The vorticity at which a superconducting ring nucleates in a non-uniform field

The linearized Ginzburg–Landau operator H = (−i∇ − A)² acts on the continuum ring 1/3 < r < 1, with ∂ψ/∂r = 0 at r = 1/3 and ∂ψ/∂r = 0 at r = 1. The field is B = 8 − 16r², in the hole too, so A_φ = 4r − 4r³. Which angular factor e^(imφ) has the lowest level E, and what is E?

Bounds are rounded outwards (lower ones down, upper ones up). Gaps come from the printed numbers.

The enclosed flux is Φ = 4r² − 4r⁴ quanta, and sector m has the potential (m − Φ)²/r². Since 0 ≤ Φ ≤ 1, any m < 0 or m > 1 has a higher potential everywhere than the nearer of those two, and can't be lowest. Put r = 1/3 + (2/3)x and call the radial function f(x). For f > 0 obeying the boundary conditions, a sector's lowest level lies within the range of Hf/f (Barta). When its numerator and denominator are expanded in x^j(1 − x)^(n − j), with n the larger degree, Hf/f is a weighted mean of the ratios of their coefficients. Numerical solutions suggest separating the sectors at 1.

m = 1: Hf = [−(6561 + 26244x + 26244x²)f″ − (13122 + 26244x)f′ + (9604 − 43904x + 31360x² + 93184x³ − 80384x⁴ − 106496x⁵ + 40960x⁶ + 65536x⁷ + 16384x⁸)f]/(2916 + 11664x + 11664x²), with f′(1) = 0 and f′(0) = 0.
  f = 21 + 13x² − 37x³ + 50x⁴ − 35x⁵ + 10x⁶, f′ = 26x − 111x² + 200x³ − 175x⁴ + 60x⁵,
  Hf/f = (15549 − 244479x + 1382417x² − 2004042x³ − 736043x⁴ + 4793148x⁵ − 4939900x⁶ + 3044288x⁷ − 1075072x⁸ − 1121536x⁹ + 1379840x¹⁰ + 86016x¹¹ − 532480x¹² + 40960x¹³ + 81920x¹⁴)/(30618 + 122472x + 141426x² + 21870x³ − 67068x⁴ + 24786x⁵ + 102060x⁶ − 145800x⁷ + 58320x⁸).
The ratios are 15549/30618 ≈ 0.51, −26793/551124 ≈ −0.05, −380851/4519800 ≈ −0.08, 1175436/22416750 ≈ 0.05, 14102572/75183228 ≈ 0.19, 47668761/180535392 ≈ 0.26, 90755156/320488812 ≈ 0.28, 115131864/427984236 ≈ 0.27, 108626733/432782514 ≈ 0.25, 83668977/330257412 ≈ 0.25, 53495397/187393824 ≈ 0.29, 26307180/76706838 ≈ 0.34, 9070218/21420936 ≈ 0.42, 1848015/3656664 ≈ 0.51, 170586/288684 ≈ 0.59, all below 1.

m = 0: Hf = [−(6561 + 13122x)f″ − 13122f′ + (4096 + 20480x + 21504x² − 32768x³ − 56320x⁴ + 6144x⁵ + 28672x⁶ + 8192x⁷)f]/(2916 + 5832x).
  f = 12 + 5x³ − 5x⁴ + x⁵, f′ = 15x² − 20x³ + 5x⁴,
  Hf/f = (24576 + 24465x + 30609x² + 272902x³ − 460985x⁴ + 41472x⁵ + 46592x⁶ + 1024x⁷ + 139776x⁸ + 28160x⁹ − 48128x¹⁰ − 6144x¹¹ + 4096x¹²)/(17496 + 34992x + 7290x³ + 7290x⁴ − 13122x⁵ + 2916x⁶).
The ratios are 24576/17496 ≈ 1.40, 319377/244944 ≈ 1.30, 1921740/1539648 ≈ 1.25, 7331287/5780970 ≈ 1.27, 19574383/14507100 ≈ 1.35, 37388786/25711830 ≈ 1.45, 50792028/33060150 ≈ 1.54, 48202470/31091850 ≈ 1.55, 31078458/21221190 ≈ 1.46, 13205997/10242450 ≈ 1.29, 3716928/3314034 ≈ 1.12, 754515/644436 ≈ 1.17, 98415/56862 ≈ 1.73, all above 1.

So the ground state has m = 1. Polynomials fitted to flatten Hf/f about the numerical energies, checked exactly, for it and for m = 0, which lies about 1.07 higher:
degree | E ≥ | E ≤ | m = 0 level ≥ | ≤ | E's gap/splitting | seconds
3 | −0.4 | 2.6 | 0.5 | 2.0 | 2.8 | 0.01
4 | −0.4 | 1.2 | 1.15 | 1.72 | 1.5 | 0.02
6 | 0.22 | 0.43 | 1.362 | 1.408 | 0.20 | 0.02
8 | 0.304 | 0.331 | 1.3835 | 1.3847 | 0.025 | 0.03
11 | 0.31675 | 0.31770 | 1.384087 | 1.384100 | 8.9e-4 | 0.04
15 | 0.3172105 | 0.3172191 | 1.384093463 | 1.384093557 | 8.0e-6 | 0.07

The candidate sectors' lowest levels are about 1.384 (m = 0) and 0.317 (m = 1).

The lowest sector as B is scaled:
factor | m | lower | upper
0.3 | 0 | 0.1262 | 0.1263
0.55 | 0 | 0.4230 | 0.4231
0.85 | 1 | 0.4573 | 0.4574
1 | 1 | 0.3172 | 0.3173
1.1 | 1 | 0.2580 | 0.2581
So E is lower at factor 1 than at 0.85, although the field is stronger.